Heat-bath dynamics of the paths of a 3-state Markov chain

A doubly infinite sequence of the letters a, b, c is a stationary Markov chain, whose transition matrix is [[3,0,1], [2,0,2], [1,2,1]]/4. At rate 1 each site is redrawn given all the others. Bound the generator's gap Δ in equilibrium.

All bounds are rounded outwards (lower ones down, upper ones up). The percentage width comes from the printed bounds.

Minus the generator is H = Σhᵢ, with projectors hᵢ = 1 − (conditional average over site i). In each context, with a dot for that site, the odds of a:b:c are
9:0:1 in a·a
3:0:1 in a·c b·a
1:0:1 in b·c
3:4:1 in c·a
1:4:1 in c·c
Elsewhere its value is forced.
The moves connect all fillings of 2 or more sites, so only constants are invariant.

Path coupling gives Δ ≥ κ if a one-site difference between two copies always heals faster, by κ, than it spreads. The same update rule extends to forbidden configurations, so the copies may pass through those. The difference heals at rate 1, and spreads at the total variation by which it shifts a neighbour's law. When the site beyond is a, b, c, that is:
difference | left | right | worst total
a/b | 9/10, 3/4, 7/8 | 3/20, 0, 1/4 | 23/20
a/c | 3/20, 1/4, 5/24 | 21/40, 0, 2/3 | 11/12
b/c | 3/4, 1/2, 5/6 | 1/2, 0, 2/3 | 3/2
So κ = 1 − 3/2 = −1/2, which fails.

H² is H plus anticommutators, and only nearby ones can be negative. They obey {hᵢ,hⱼ} ≥ −c(hᵢ + hⱼ), with c the largest canonical correlation below 1 between the two sites, given the rest. The leading cases, one for each nonzero value:
context | joint weights | c²
a··a | [[27,0,3], [0,0,0], [3,4,1]] | 363/800
a··c | [[9,0,3], [0,0,0], [1,4,1]] | 47/80
b··a | [[9,0,1], [0,0,0], [3,4,1]] | 61/160
b··c | [[3,0,1], [0,0,0], [1,4,1]] | 23/48
c··a | [[9,0,1], [12,0,4], [3,4,1]] | 960x² − 445x + 12 = 0, x = 0.435
c··c | [[3,0,1], [4,0,4], [1,4,1]] | 288x² − 179x + 8 = 0, x = 0.573
So c ≤ 0.767: H² ≥ (1 − 2c)H has coefficient −0.534 and fails.

The transfer matrix on a, b, c is [[3,0,1], [2,0,2], [1,2,1]]/4. From (x − 1)(8x² − 1) = 0 its top eigenvalue is 1, with left vector (4, 1, 2) and right (1, 1, 1). So P(aa) = 3/7, P(ac) = 1/7, P(ba) = 1/14, P(bc) = 1/14, P(ca) = 1/14, P(cb) = 1/7, P(cc) = 1/14.

Upper bounds. A test function Σₓe^(ikx)uₓ gives Δ ≤ f/S, its Dirichlet form over its variance, per site. Below, [w] is 1 where the string w occurs and 0 elsewhere. For u = [a] at k = 0, f sums probability × rate × |change|² over one direction of each move that contributes: (b→a)a 1/14 × 3/8 × 1; (b→a)c 1/14 × 1/6 × 1; a(c→a)a 1/28 × 9/10 × 1; a(c→a)c 1/28 × 3/4 × 1; b(c→a)a 1/56 × 3/4 × 1; b(c→a)c 1/56 × 1/2 × 1; c(c→a)a 1/56 × 3/8 × 1; c(c→a)c 1/56 × 1/6 × 1. S is the Fourier sum of the covariances at all distances. The best few distinct bounds from each length of string, with k the best multiple of π/2 or π/3 for each u:
u | mean | covariance at distance 0, 1, … | k | S | f | Δ ≤
[a] | 4/7 | 12/49, 5/49, 3/98 | 0 | 188/343 | 871/6720 | 0.237
[a] − [b] | 3/7 | 26/49, 17/98, 13/196 | 0 | 370/343 | 597/2240 | 0.248
[a] − [c] | 2/7 | 38/49, 10/49, 19/196 | 0 | 502/343 | 237/560 | 0.290
[b] − [c] | −1/7 | 20/49, −8/49, 5/98 | π | 44/49 | 477/2240 | 0.238
[aa] | 3/7 | 12/49, 27/196, 45/784 | 0 | 237/343 | 453/2240 | 0.293
[cb] | 1/7 | 6/49, −1/49, 3/196 | π | 10/49 | 5/84 | 7/24
[aaa] | 9/28 | 171/784, 27/196, 243/3136 | 0 | 2043/2744 | 2403/8960 | 0.361
[cbc] | 1/14 | 13/196, −1/196, 5/392 | π | 3/28 | 31/672 | 31/72
Optimizing u on 2, 3, 4, 5, 6 sites (4, 10, 24, 58, 140 parameters, 0.1 s) gives Δ ≤ 0.223, 0.2119, 0.2114, 0.21124, 0.21122 at k = π.

Lower bounds. Let εₘ be the least nonzero level of m consecutive terms with the worst fixed boundary. Terms more than 1 apart commute, so their products are ≥ 0, and ‖h‖ ≤ 1. Squaring the block and adding its translates, as Knabe did, then gives Δ ≥ (mεₘ − 1)/(m − 1). Gosset and Mozgunov's weights j(m + 1 − j) on the terms give (28/27)(ε₆ − 3/28) at m = 6. A semidefinite program also finds a γ for which H² − γH splits into positive m-term pieces and positive distant products, so Δ ≥ γ.
m | largest matrix | εₘ ≥ | that boundary | Knabe | Gosset–Mozgunov | unknowns in the program | γ | seconds
2 | 7 | 0.2335 | a…c | none | none | 10 | 0.0581 | 0.04
3 | 17 | 0.2335 | a…b | none | none | 87 | 0.191 | 0.05
4 | 41 | 0.2175 | a…c | none | 1/48 | 577 | 0.2069 | 0.2
5 | 99 | 0.2161 | c…c | 0.0201 | 0.0801 | 3532 | 0.21026 | 10
6 | 239 | 0.2124 | c…c | 0.0548 | 0.109 | – | not run | 0.2

So 0.21026 ≤ Δ ≤ 0.21122, a width of 0.45% of the upper bound.